BC₂¹⁶⁺ as a right-angled triangle: a lower bound from the local energy, built term by term

An electron moves around these fixed nuclei, with positions (x, y, z) in bohr:
  1: charge 5 at (−0.155, −0.217, 0)
  2: charge 6 at (0.245, −0.217, 0)
  3: charge 6 at (−0.155, 0.343, 0)
E is the ground-state energy. In atomic units, without the constant repulsion between the nuclei, H = −∇²/2 + V, where V is the sum over the nuclei of −(charge)/(distance from the nucleus). Write Δ for ∇².
A variational calculation with many Gaussians gives E ≈ −42.625 (computed). The task is to prove a lower bound without a basis set.

Terms that are alike share a coefficient, and are written as sums:
  Σ is over all the nuclei
  Σ_A is over nucleus 1
  Σ_B is over nucleus 2
  Σ_C is over nucleus 3
  Σ_K is over the pair (1, 2), 0.40 apart
  Σ_L is over the pair (1, 3), 0.56 apart
  Σ_M is over the pair (2, 3), 0.69 apart
Inside a sum, a is the electron's distance from the first nucleus and b from the second. So |∇a| = 1 and Δa = 2/a, and c = ∇a·∇b is the cosine of the angle between the directions to the two nuclei. Also r² = x² + y² + z².

The local energy of φ = exp(−S) is
  W = Hφ/φ = V + ΔS/2 − |∇S|²/2.
For any state ψ, integration by parts gives ⟨ψ|H − W|ψ⟩ = ∫|∇ψ − ψ∇φ/φ|²/2 ≥ 0, so E ≥ inf W (Barta's inequality). Here S must be finite inside the region. It may have cusps, but no kink across a surface, which would add a delta function to W. W is concave in the coefficients of S, so optimizing them is a convex problem with one constraint for each configuration, and only a few constraints are active. Adding a multiple of f to S changes W at the rate Δf/2 − ∇S·∇f. It can raise the best bound by at most its coefficient times the sum of these rates, weighted by the active constraints' Lagrange multipliers. Limits are for ε → 0⁺. Where W diverges, the constraint is that its leading coefficient is not negative, and the rates are those of that coefficient. The rates use the printed coefficients. Multipliers and optimized values are only computed. The multipliers add up to 1, apart from those where W diverges, and negligible ones are left out. “Proved” means that W ≥ the bound was verified for all configurations by interval arithmetic on boxes, with 1/r as a coordinate far away, and with each pole bounded through its coefficient. Proved bounds are rounded down, and the gaps and their percentages come from the bounds and E as printed.

Start with S = α Σ_A(a) + β Σ_B(a) + γ Σ_C(a), a product of orbitals on all the nuclei. W's poles at the nuclei must not be negative, so α ≥ 5, β ≥ 6 and γ ≥ 6. But far away all the ∇a are parallel, so |∇S|² tends to at least 289, and the best bound is only −289/2. S needs each cusp only near its own nucleus.

Each new term comes from a scan of simple ones, with additive constants sized from the variational calculation. Every candidate in turn is added, with all the coefficients roughly optimized, and one is picked by how close its bound comes to the computed E, with a penalty for a long formula. The other candidates shown are sampled afterwards, favouring those that gain, but leaving out any that beat it or nearly tie. Pairs of the candidates shown are tried too, though some may be skipped. A pair is kept only if it looks clearly better than those tried that include the term picked and have no tiny coefficient. The search also tries dropping a term that it added earlier, or changing any additive constant in it. These tries are reported only when they are adopted.

Round 1. About 330 candidates are tried for a term δf, including these:
  f = Σ_M(1/(a + b)), Δf = Σ_M(−2/(a(a + b)²) − 2/(b(a + b)²) + 4(1 + c)/(a + b)³).
  f = xy/(0.05 + r²)², Δf = 24r²xy/(0.05 + r²)⁴ − 28xy/(0.05 + r²)³.
  f = Σ_K((a − b)³), Δf = Σ_K(−6a²/b + 30a + 6b²/a − 30b − 12ac + 12bc).
  f = ln(Σ(exp(−5a))), for which, with m for the sum, ∇m = Σ((−5 exp(−5a))∇a), Δm = Σ((25 − 10/a) exp(−5a)) and Δf = Δm/m − |∇m|²/m².
With all the coefficients optimized again:
  f | best δ | bound
  Σ_M(1/(a + b)) | −0.38 | −136.9
  xy/(0.05 + r²)² | no gain (meaning under about 1% of what is left to gain)
  Σ_K((a − b)³) | no gain
  ln(Σ(exp(−5a))) | −1.2 | −44.7
Keep ln(Σ(exp(−5a))), so that S = α Σ_A(a) + β Σ_B(a) + γ Σ_C(a) + δ ln(Σ(exp(−5a))).
With δ = −1.22, γ = 0.46, β = 1 and α = 0.5, E ≥ −44.8 is proved, which leaves a gap of 2.2 to the computed E.
At the optimum, the active constraints are:
  (1) (0.06, −0.11, 0.17), 0.27 from nucleus 2: multiplier 0.49
  (2) (0.16, −0.37, 0), 0.18 from nucleus 2: multiplier 0.46
  (3) (−0.172, 0.375, 0), 0.036 from nucleus 3: multiplier 0.05

Round 2. About 310 candidates are tried for a term ηf, including these:
  f = ln(Σ_A(exp(−3a)) + 2 Σ_B(exp(−3a)) + Σ_C(exp(−3a))).
  f = Σ_A(1/(0.05 + a²)), Δf = Σ_A(8a²/(0.05 + a²)³ − 6/(0.05 + a²)²).
  f = Σ_L(ab/(0.5 + a + b)), Δf = Σ_L(2a/(b(0.5 + a + b)) + 2b/(a(0.5 + a + b)) + 2c/(0.5 + a + b) − 2a(2 + c)/(0.5 + a + b)² − 2b(2 + c)/(0.5 + a + b)² + 4ab(1 + c)/(0.5 + a + b)³).
  f = Σ_L(ab/(0.2 + a + b)), Δf = Σ_L(2a/(b(0.2 + a + b)) + 2b/(a(0.2 + a + b)) + 2c/(0.2 + a + b) − 2a(2 + c)/(0.2 + a + b)² − 2b(2 + c)/(0.2 + a + b)² + 4ab(1 + c)/(0.2 + a + b)³).
  f = xy/(0.2 + r²)², Δf = 24r²xy/(0.2 + r²)⁴ − 28xy/(0.2 + r²)³.
  f = ln(Σ_A(exp(−3a)) + 0.1 Σ_B(exp(−3a)) + Σ_C(exp(−3a))).
The rates are left out, because not all their weighted sums are reliable.
With all the coefficients optimized again:
  f | best η | bound
  ln(Σ_A(exp(−3a)) + 2 Σ_B(exp(−3a)) + Σ_C(exp(−3a))) | −1.4 | −44.05
  Σ_A(1/(0.05 + a²)) | 0.0099 | −44.19
  Σ_L(ab/(0.5 + a + b)) | 0.76 | −44.49
  Σ_L(ab/(0.2 + a + b)) | 0.62 | −44.51
  xy/(0.2 + r²)² | 0.049 | −44.50
  ln(Σ_A(exp(−3a)) + 0.1 Σ_B(exp(−3a)) + Σ_C(exp(−3a))) | −0.26 | −44.44
Keep ln(Σ_A(exp(−3a)) + 2 Σ_B(exp(−3a)) + Σ_C(exp(−3a))), so that S = α Σ_A(a) + β Σ_B(a) + γ Σ_C(a) + δ ln(Σ(exp(−5a))) + η ln(Σ_A(exp(−3a)) + 2 Σ_B(exp(−3a)) + Σ_C(exp(−3a))).
With η = −1.4, δ = −0.63, γ = 0.26, β = 0 and α = 0.28, E ≥ −44.07 is proved, which leaves a gap of 1.4.

Round 3. About 300 candidates are tried for a term ζf, including these:
  f = Σ_M(ln(a² + b²)), Δf = Σ_M(12/(a² + b²) − 4a²/(a² + b²)² − 4b²/(a² + b²)² − 8abc/(a² + b²)²).
  f = ln(0.5 Σ_A(exp(−5a)) + Σ_B(exp(−5a)) + Σ_C(exp(−5a))).
  f = √(0.2 + r²), Δf = 3/√(0.2 + r²) − r²/((0.2 + r²)√(0.2 + r²)).
  f = ln(5 Σ_A(exp(−3a)) + Σ_B(exp(−3a)) + Σ_C(exp(−3a))).
  f = Σ_C(ln(0.05 + a)), Δf = Σ_C(2/(a(0.05 + a)) − 1/(0.05 + a)²).
With all the coefficients optimized again:
  f | best ζ | bound
  Σ_M(ln(a² + b²)) | no gain
  ln(0.5 Σ_A(exp(−5a)) + Σ_B(exp(−5a)) + Σ_C(exp(−5a))) | 0.30 | −43.83
  √(0.2 + r²) | 2.8 | −43.66
  ln(5 Σ_A(exp(−3a)) + Σ_B(exp(−3a)) + Σ_C(exp(−3a))) | −0.51 | −43.90
  Σ_C(ln(0.05 + a)) | no gain
Keep √(0.2 + r²), so that S = α Σ_A(a) + β Σ_B(a) + γ Σ_C(a) + δ ln(Σ(exp(−5a))) + η ln(Σ_A(exp(−3a)) + 2 Σ_B(exp(−3a)) + Σ_C(exp(−3a))) + ζ√(0.2 + r²).
With ζ = 3, η = −2.6, δ = −0.437, γ = −1.4, β = −2.29 and α = −0.7, E ≥ −43.71 is proved, which leaves a gap of 1.1.

Round 4. About 290 candidates are tried for a term κf, including these:
  f = ln(Σ(a)), for which, with m for the sum, ∇m = Σ((1)∇a), Δm = Σ(2/a) and Δf = Δm/m − |∇m|²/m².
  f = ln(Σ_A(exp(−12a)) + 10 Σ_B(exp(−12a)) + Σ_C(exp(−12a))).
  f = ln(5 Σ_A(exp(−8a)) + Σ_B(exp(−8a)) + Σ_C(exp(−8a))).
  f = ln(2 Σ_A(exp(−6a)) + Σ_B(exp(−6a)) + Σ_C(exp(−6a))).
  f = xy/√(0.05 + r²), Δf = 3r²xy/((0.05 + r²)²√(0.05 + r²)) − 7xy/((0.05 + r²)√(0.05 + r²)).
  f = y/√(0.2 + r²), Δf = 3r²y/((0.2 + r²)²√(0.2 + r²)) − 5y/((0.2 + r²)√(0.2 + r²)).
With all the coefficients optimized again:
  f | best κ | bound
  ln(Σ(a)) | −0.093 | −43.58
  ln(Σ_A(exp(−12a)) + 10 Σ_B(exp(−12a)) + Σ_C(exp(−12a))) | 0.014 | −43.56
  ln(5 Σ_A(exp(−8a)) + Σ_B(exp(−8a)) + Σ_C(exp(−8a))) | −0.053 | −43.54
  ln(2 Σ_A(exp(−6a)) + Σ_B(exp(−6a)) + Σ_C(exp(−6a))) | −0.19 | −43.53
  xy/√(0.05 + r²) | −0.14 | −43.61
  y/√(0.2 + r²) | 0.23 | −43.24
Keep y/√(0.2 + r²), so that S = α Σ_A(a) + β Σ_B(a) + γ Σ_C(a) + δ ln(Σ(exp(−5a))) + η ln(Σ_A(exp(−3a)) + 2 Σ_B(exp(−3a)) + Σ_C(exp(−3a))) + ζ√(0.2 + r²) + κy/√(0.2 + r²).
With κ = 0.23, ζ = 2.3, η = −1.8, δ = −0.635, γ = −0.54, β = −1.16 and α = −0.64, E ≥ −43.28 is proved, which leaves a gap of 0.66.
At the optimum, the active constraints are:
  (1) (−0.08, −0.1, 0.28), 0.31 from nucleus 1: multiplier 0.63
  (2) (−0.03, −0.08, 0), 0.19 from nucleus 1: multiplier 0.15
  (3) (0.1, −0.31, 0), 0.17 from nucleus 2: multiplier 0.1
  (4) (−0.14, −0.28, 0), 0.065 from nucleus 1: multiplier 0.07
  (5) (−0.15, 0.47, 0), 0.13 from nucleus 3: multiplier 0.05
  (6) (0.245 + ε, −0.217, 0), on nucleus 2: εW → β − 4.28δ − 2.47η − 6 (to three digits), multiplier 1.3

Round 5. About 290 candidates are tried for a term νf, including these:
  f = ln(0.1 Σ_A(exp(−3a)) + Σ_B(exp(−3a)) + Σ_C(exp(−3a))).
  f = Σ_C(ln(0.5 + a)), Δf = Σ_C(2/(a(0.5 + a)) − 1/(0.5 + a)²).
  f = Σ_K(ln(0.2 + (a − b)²)), Δf = Σ_K(4(a − b)/(a(0.2 + (a − b)²)) − 4(a − b)/(b(0.2 + (a − b)²)) + 4(1 − c)/(0.2 + (a − b)²) + 8(a − b)²(c − 1)/(0.2 + (a − b)²)²).
  f = ln(5 Σ_A(exp(−6a)) + Σ_B(exp(−6a)) + Σ_C(exp(−6a))).
  f = Σ_K((a − b)²/(a + b)²), Δf = Σ_K(4(a − b)/(a(a + b)²) − 4(a − b)/(b(a + b)²) + 4(1 − c)/(a + b)² − 4(a − b)²/(a(a + b)³) − 4(a − b)²/(b(a + b)³) + 12(1 + c)(a − b)²/(a + b)⁴).
  f = Σ_C(√(0.2 + a²)), Δf = Σ_C(3/√(0.2 + a²) − a²/((0.2 + a²)√(0.2 + a²))).
  f = ln(Σ(1/(0.1 + a))), for which, with m for the sum, ∇m = Σ((−1/(0.1 + a)²)∇a), Δm = Σ(2/(0.1 + a)³ − 2/(a(0.1 + a)²)) and Δf = Δm/m − |∇m|²/m².
With all the coefficients optimized again:
  f | rates at (1), (2), (3), (4), (5), (6) | weighted sum | best ν | bound
  ln(0.1 Σ_A(exp(−3a)) + Σ_B(exp(−3a)) + Σ_C(exp(−3a))) | 7.04, −5.51, −3.84, −0.0954, 2.90, −2.59 | −0.0040 | no gain
  Σ_C(ln(0.5 + a)) | −0.80, 4.5, −1.8, −4.1, −1.5, 0 | −0.37 | −0.19 | −43.20
  Σ_K(ln(0.2 + (a − b)²)) | 3.5, 8.5, 15, −18, 1.9, −2.2 | 0.96 | no gain
  ln(5 Σ_A(exp(−6a)) + Σ_B(exp(−6a)) + Σ_C(exp(−6a))) | 15, −15, −8.6, −57, 7.1, −4.1 | −2.6 | −0.079 | −43.13
  Σ_K((a − b)²/(a + b)²) | 2.4, 8.7, 17, −29, 0.31, −10 | −10 | −0.0032 | −43.23
  Σ_C(√(0.2 + a²)) | 0.041, 3.7, −1.3, −3.1, 0.95, 0 | 0.28 | 0.26 | −43.21
  ln(Σ(1/(0.1 + a))) | 6.7, −1.7, 0.68, −22, 11, −7.5 | −6.7 | −0.0070 | −43.23
Keep ln(5 Σ_A(exp(−6a)) + Σ_B(exp(−6a)) + Σ_C(exp(−6a))), so that S = α Σ_A(a) + β Σ_B(a) + γ Σ_C(a) + δ ln(Σ(exp(−5a))) + η ln(Σ_A(exp(−3a)) + 2 Σ_B(exp(−3a)) + Σ_C(exp(−3a))) + ζ√(0.2 + r²) + κy/√(0.2 + r²) + ν ln(5 Σ_A(exp(−6a)) + Σ_B(exp(−6a)) + Σ_C(exp(−6a))).
With ν = −0.08, κ = 0.23, ζ = 2.3, η = −2.2, δ = −0.4, γ = −0.67, β = −1.44 and α = −0.79, E ≥ −43.14 is proved, which leaves a gap of 0.52.

So far, S = −0.79 Σ_A(a) − 1.44 Σ_B(a) − 0.67 Σ_C(a) − 0.4 ln(Σ(exp(−5a))) − 2.2 ln(Σ_A(exp(−3a)) + 2 Σ_B(exp(−3a)) + Σ_C(exp(−3a))) + 2.3√(0.2 + r²) + 0.23y/√(0.2 + r²) − 0.08 ln(5 Σ_A(exp(−6a)) + Σ_B(exp(−6a)) + Σ_C(exp(−6a)))
gives E ≥ −43.14. The gap is 1.2% of the binding energy, −E.

The search went further. Those steps are left out, as each gained little or was not proved, but they did lead to a better bound. The best one proved is E ≥ −43.09, which leaves a gap of 0.47, and comes from
  S = −0.71 Σ_A(a) − 1.49 Σ_B(a) − 0.644 Σ_C(a) − 0.467 ln(Σ(exp(−5a))) − 2.07 ln(Σ_A(exp(−3a)) + 2 Σ_B(exp(−3a)) + Σ_C(exp(−3a))) + 2.5√(0.2 + r²) + 0.2y/√(0.2 + r²) − 0.06 ln(5 Σ_A(exp(−6a)) + Σ_B(exp(−6a)) + Σ_C(exp(−6a))) − 0.08 Σ_M(b/(0.5 + a)).